A sum of squares for three coupled anharmonic coordinates

(a) A particle in three dimensions has H = −∇² + V with V = x⁴/2 + 4x²y² + 2x²z² + y⁴/4 + 2z⁴ (ħ²/2m = 1). E₀ is its lowest energy. Enclose E₀ between a sum of squares and a Gaussian.
(b) As in (a), with V = x⁴/2 + 4x²y² + 2x²z² + 4y⁴ + 2z⁴.
(c) As in (a), with V = x⁴/2 + 4x²y² + 2x²z² + 9y⁴ + 2z⁴.

Bounds are rounded outwards (lower ones down, upper ones up). Gaps and percentages come from the rounded numbers as printed.

(a) For any real vector field W, H = ΣAᵢ†Aᵢ + U with Aᵢ = ∂ᵢ + Wᵢ and U = V + div W − |W|². So E₀ ≥ min U.

W = (x, y, z) has div W = 3 and |W|² = x² + y² + z², so
  U = x⁴/2 + 4x²y² + 2x²z² + y⁴/4 + 2z⁴ − x² − y² − z² + 3
    = (1/2)(x² + y²/2 − 1)² + (1/8)(y² − 2)² + 2(z² − 1/4)² + 7x²y²/2 + 2x²z² + 15/8
and E₀ ≥ 15/8 > 1.87.

W = (x, 2y/3, 4z/3) has div W = 3 and |W|² = x² + 4y²/9 + 16z²/9, so
  U = x⁴/2 + 4x²y² + 2x²z² + y⁴/4 + 2z⁴ − x² − 4y²/9 − 16z²/9 + 3
    = (1/2)(x² + y²/2 + z² − 1)² + (1/8)(y² − 2z² + 2/9)² + (z² − 1/3)² + 7x²y²/2 + x²z² + 193/81
and E₀ ≥ 193/81 > 2.38.

Upper bound. Let ψ² be Gaussian with variances (α, β, δ) and mean 0, so that its kinetic energy is 1/(4α) + 1/(4β) + 1/(4δ). Here ⟨V⟩ = 3α²/2 + 4αβ + 2αδ + 3β²/4 + 6δ². With α = 3/10, β = 2/5 and δ = 3/10, E₀ ≤ (5/6 + 5/8 + 5/6) + (27/200 + 12/25 + 9/50 + 3/25 + 27/50) = 281/75 < 3.75.

So 2.38 ≤ E₀ ≤ 3.75, a gap of 38% of the zero-point energy. Numerically (uncertified) E₀ ≈ 3.636. On the same scale the lower bounds 1.87 and 2.38 miss it by 49% and 35%, and the upper by 3.1%.

(b) W = (x, y, z) has div W = 3 and |W|² = x² + y² + z², so
  U = x⁴/2 + 4x²y² + 2x²z² + 4y⁴ + 2z⁴ − x² − y² − z² + 3
    = (1/2)(x² + y² + z² − 1)² + (7/2)(y² − 2z²/7)² + 17z⁴/14 + 3x²y² + x²z² + y²z² + 5/2
and E₀ ≥ 5/2 = 2.5.

W = (5x/4, 7y/4, 3z/2) has div W = 9/2 and |W|² = 25x²/16 + 49y²/16 + 9z²/4, so
  U = x⁴/2 + 4x²y² + 2x²z² + 4y⁴ + 2z⁴ − 25x²/16 − 49y²/16 − 9z²/4 + 9/2
    = (1/2)(x² + 2y² + 4z²/3 − 25/16)² + 2(y² − 2z²/3 + 1/64)² + (2/9)(z² − 9/32)² + 2x²y² + 2x²z²/3 + 6679/2048
and E₀ ≥ 6679/2048 > 3.26.

Upper bound. Here ⟨V⟩ = 3α²/2 + 4αβ + 2αδ + 12β² + 6δ². With α = 3/8, β = 3/16 and δ = 1/4, E₀ ≤ (2/3 + 4/3 + 1) + (27/128 + 9/32 + 3/16 + 27/64 + 3/8) = 573/128 < 4.48.

So 3.26 ≤ E₀ ≤ 4.48, a gap of 28% of the zero-point energy. Numerically (uncertified) E₀ ≈ 4.386. On the same scale the lower bounds 2.50 and 3.26 miss it by 43% and 26%, and the upper by 2.1%.

(c) W = (x, y, z) has div W = 3 and |W|² = x² + y² + z², so
  U = x⁴/2 + 4x²y² + 2x²z² + 9y⁴ + 2z⁴ − x² − y² − z² + 3
    = (1/2)(x² + y² + z² − 1)² + (17/2)(y² − 3z²/17)² + 21z⁴/17 + 3x²y² + x²z² + 2y²z² + 5/2
and E₀ ≥ 5/2 = 2.5.

W = (4x/3, 8y/3, 4z/3) has div W = 16/3 and |W|² = 16x²/9 + 64y²/9 + 16z²/9, so
  U = x⁴/2 + 4x²y² + 2x²z² + 9y⁴ + 2z⁴ − 16x²/9 − 64y²/9 − 16z²/9 + 16/3
    = (1/2)(x² + 3y² + z² − 16/9)² + (9/2)(y² − z²/3 − 16/81)² + (z² − 8/27)² + x²y² + x²z² + 848/243
and E₀ ≥ 848/243 > 3.489.

Upper bound. Here ⟨V⟩ = 3α²/2 + 4αβ + 2αδ + 27β² + 6δ². With α = 1/3, β = 1/6 and δ = 1/4, E₀ ≤ (3/4 + 3/2 + 1) + (1/6 + 2/9 + 1/6 + 3/4 + 3/8) = 355/72 < 4.931.

So 3.489 ≤ E₀ ≤ 4.931, a gap of 30% of the zero-point energy. Numerically (uncertified) E₀ ≈ 4.8490. On the same scale the lower bounds 2.500 and 3.489 miss it by 48% and 28%, and the upper by 1.7%.